Ground state of 5 logarithmic charges on the interval (−1, 1) beside 3 fixed charges

5 classical unit charges move on the interval (−1, 1), with the pair energy −ln|x − x′|. Each also has the energy U(x) = −5 ln|x + 1| − 5 ln|x| − 5 ln|x − 1|, from a charge 5 fixed at −1, a charge 5 fixed at 0 and a charge 5 fixed at 1. Find the lowest energy E₀, and how many charges lie on each side of 0.

Bounds, including the cost of any other n, are rounded outwards (lower ones down, upper ones up). Gaps come from the printed bounds.

With the order fixed, and the number n of charges left of 0, every term is convex, so the energy lies above its tangent plane and a stationary point is that sector's minimum. Following Stieltjes, let y = Π(x − x_i). The force on x_i from the other mobile charges is y″/(2y′), and must equal U′ = −5/(x + 1) − 5/x − 5/(x − 1). So (x³ − x)y″ + (30x² − 10)y′ vanishes at all 5 zeros of y, and is a multiple of y. The leading power fixes the factor as 170x + λ, with λ still free.

Moving 170xy to the left leaves a tridiagonal eigenvalue problem for λ:
1 ↦ −170x
x ↦ −140x² − 10
x² ↦ −108x³ − 22x
x³ ↦ −74x⁴ − 36x²
x⁴ ↦ −38x⁵ − 52x³
x⁵ ↦ −70x⁴
The leading minors of λ minus this matrix, by the three-term recursion, are
λ
λ² − 1700
λ³ − 4780λ
λ⁴ − 8668λ² + 6609600
λ⁵ − 12516λ³ + 25003040λ
λ⁶ − 15176λ⁴ + 48059920λ² − 17581536000

The last has 6 real roots. Each gives a y with a different n, as isolating its zeros in interval arithmetic shows, so every sector is covered. Σx and E use the unrounded zeros.
λ | Σx | zeros | n | E, at least
−104.517 | −2.75 | −0.806, −0.686, −0.558, −0.422, −0.279 | 5 | 42.8663
−61.905 | −1.629 | −0.783, −0.648, −0.502, −0.342, 0.646 | 4 | 34.9234
−20.493 | −0.539 | −0.754, −0.598, −0.422, 0.521, 0.713 | 3 | 31.048000
20.493 | 0.539 | −0.713, −0.521, 0.422, 0.598, 0.754 | 2 | 31.048000
61.905 | 1.629 | −0.646, 0.342, 0.502, 0.648, 0.783 | 1 | 34.9234
104.517 | 2.75 | 0.279, 0.422, 0.558, 0.686, 0.806 | 0 | 42.8663
Each sector attains its E, so 31.048000 ≤ E₀ ≤ 31.048001, with n = 2 or 3. Any other n costs at least 3.8 more. For n = 3, y ≈ x⁵ + 0.5393x⁴ − 0.7966x³ − 0.4108x² + 0.1447x + 0.07061.

Cluster bounds, for comparison. Averaging over all subsets of m charges, E is 20/(m(m − 1)) times the mean energy of a subset in the weaker field tU, with t = (m − 1)/4. The same equation gives a subset's minimum. The last column is the gap per pair, relative to the unit coupling.
m | t | best positions | minimum | factor | lower bound | gap
2 | 1/4 | −0.642, 0.642 | 2.18620 | 10 | 21.862 | 92%
3 | 1/2 | −0.729, −0.452, 0.645 | 8.55640 | 10/3 | 28.521 | 25%
4 | 3/4 | −0.72, −0.496, 0.496, 0.72 | 17.56478 | 5/3 | 29.274 | 18%